Partition function of an Ising ferromagnet on a 2×6 grid with both diagonals

Spins σ = ±1 on sites a to l have H = −ΣJσσ′ over 26 bonds.
J = 1: ab, ag, ah, bc, bg, bh, bi, cd, ch, ci, cj, de, di, dj, dk, ef, ej, ek, el, fk, fl, gh, hi, ij, jk, kl
Bound ln Z at kT = 2.

Bounds are rounded outwards (lower ones down, upper ones up), and the gaps between them come from the printed numbers.

As a trial state, keep only the tree ah, bh, ci, cj, de, dj, ef, ek, el, gh, hi. Correlations multiply along it, with t = tanh(1/2) = 0.4621, so the other bonds' J⟨σσ⟩ are: ab via h, t²; ag via h, t²; bc via hi, t³; bg via h, t²; bi via h, t²; cd via j, t²; ch via i, t²; di via jc, t³; dk via e, t²; ej via d, t²; fk via e, t²; fl via e, t²; ij via c, t²; jk via de, t³; kl via e, t². Gibbs–Bogoliubov adds (12t² + 3t³)/T to 12 ln 2 + 11 ln cosh(1/2), so ln Z ≥ 11.068. Retuning the tree's correlations gives 13.985, with ci moving most, to 0.98.

If a random tree contains each bond with probability ρ, then H is the mean of tree models with couplings J/ρ, and convexity bounds ln Z from above. With the three trees
ag, bc, bi, cd, ch, cj, de, ef, fl, gh, jk
ag, bg, bh, ci, dk, ef, ej, hi, ij, jk, kl
ab, ah, bc, bg, ci, di, dj, ej, ek, el, fk
equally likely, ln Z ≤ 12 ln 2 + (19/3) ln cosh(3/2) + (14/3) ln cosh(3/4) ≤ 14.941. Over all 331,776 spanning trees, ρ is the effective resistance: 1/3 on bh, ci, dj, ek; 5/12 on bc, bi, cd, ch, cj, de, di, dk, ej, hi, ij, jk; 11/24 on ab, ah, bg, ef, el, fk, gh, kl; 1/2 on ag, fl. That gives 14.712.

Any n sites can hold Σρ ≤ n − 1, and within that limit the best ρ evens out |J|/ρ. The densest part is the whole graph, with Σ|J| = 26 for eleven tree bonds. So ln Z ≤ 12 ln 2 + 11 ln cosh(13/11) ≤ 14.683, whatever the signs.

Splitting Z by the relative signs of some spins merges them into one, which feels the sum of their fields. Each line bounds one branch's ln Z with its own best ρ, after any constant ΣJσσ′/T among the merged spins.
c = i: field 2b + 2d + 2h + 2j; 1/2 + 11 ln 2 + 10 ln cosh(5/4) ≤ 14.4821
c = −i: field 0; −1/2 + 11 ln 2 + 5 ln cosh(11/10) + 3 ln cosh(1) ≤ 10.9857
c = i = d: field 2b + e + 2h + 3j + k; 3/2 + 10 ln 2 + ln cosh(3/2) + 8 ln cosh(5/4) ≤ 14.373
c = i = −d: field 2b − e + 2h + j − k; −1/2 + 10 ln 2 + 4 ln cosh(5/4) + 5 ln cosh(11/10) ≤ 11.535
c = −i = d: field e + j + k; −1/2 + 10 ln 2 + 5 ln cosh(11/10) + 3 ln cosh(1) ≤ 10.293
c = −i = −d: field −e − j − k; −1/2 + 10 ln 2 + 5 ln cosh(11/10) + 3 ln cosh(1) ≤ 10.293
c = i = d = e: field 2b + f + 2h + 4j + 2k + l; 2 + 9 ln 2 + ln cosh(2) + ln cosh(3/2) + 6 ln cosh(5/4) ≤ 14.2333
c = i = d = −e: field 2b − f + 2h + 2j − l; 1 + 9 ln 2 + 4 ln cosh(5/4) + 4 ln cosh(1) ≤ 11.5165
c = i = −d = e: field 2b + f + 2h + 2j + l; −1 + 9 ln 2 + 4 ln cosh(5/4) + 4 ln cosh(1) ≤ 9.5165
c = i = −d = −e: field 2b − f + 2h − 2k − l; 9 ln 2 + 4 ln cosh(5/4) + 3 ln cosh(7/6) + ln cosh(1/2) ≤ 10.5997
c = −i = d = e: field f + 2j + 2k + l; 9 ln 2 + 4 ln cosh(5/4) + 3 ln cosh(1) ≤ 10.0827
c = −i = d = −e: field −f − l; −1 + 9 ln 2 + 3 ln cosh(1) + 3 ln cosh(5/6) + ln cosh(1/2) ≤ 7.5994
c = −i = −d = e: field f + l; −1 + 9 ln 2 + 3 ln cosh(1) + 3 ln cosh(5/6) + ln cosh(1/2) ≤ 7.5994
c = −i = −d = −e: field −f − 2j − 2k − l; 9 ln 2 + 4 ln cosh(5/4) + 3 ln cosh(1) ≤ 10.0827
The table sums Z over these branches and those of further splits, giving each its own retuned tree for the lower bound. The spins are picked greedily for the upper bound, in an untimed search. Gaps are relative to ln Z − 12 ln 2, which by enumeration is 5.774.
spins merged | ln Z ≥ | ln Z ≤ | gap | time
ci | 13.975 | 14.512 | 9.3% | 0.1 s
cid | 13.992 | 14.462 | 8.1% | 0.2 s
cide | 14.026 | 14.361 | 5.8% | 0.3 s
cidef | 14.045 | 14.290 | 4.2% | 0.5 s
cidefb | 14.067 | 14.240 | 3.0% | 1 s
cidefba | 14.086 | 14.145 | 1.0% | 1 s
cidefbak | 14.090 | 14.102 | 0.21% | 1 s

Of 20 rings of 3 bonds, none is frustrated; of 31 rings of 4 bonds, none is frustrated. Enumeration gives the levels −26 (×2), −20 (×8), −18 (×10), −16 (×32), … and ln Z = 14.092. Bethe's choice ρ = 1 gives 11.441, which the bounds already show to be too low. At other temperatures, without branching, ln Z is bounded as follows.
T | tree ≥ | exact | reweighted ≤
8 | 8.43 | 8.57 | 8.80
4 | 9.12 | 9.54 | 10.14
1 | 26.70 | 26.71 | 26.80
1/2 | 52.69 | 52.69 | 52.70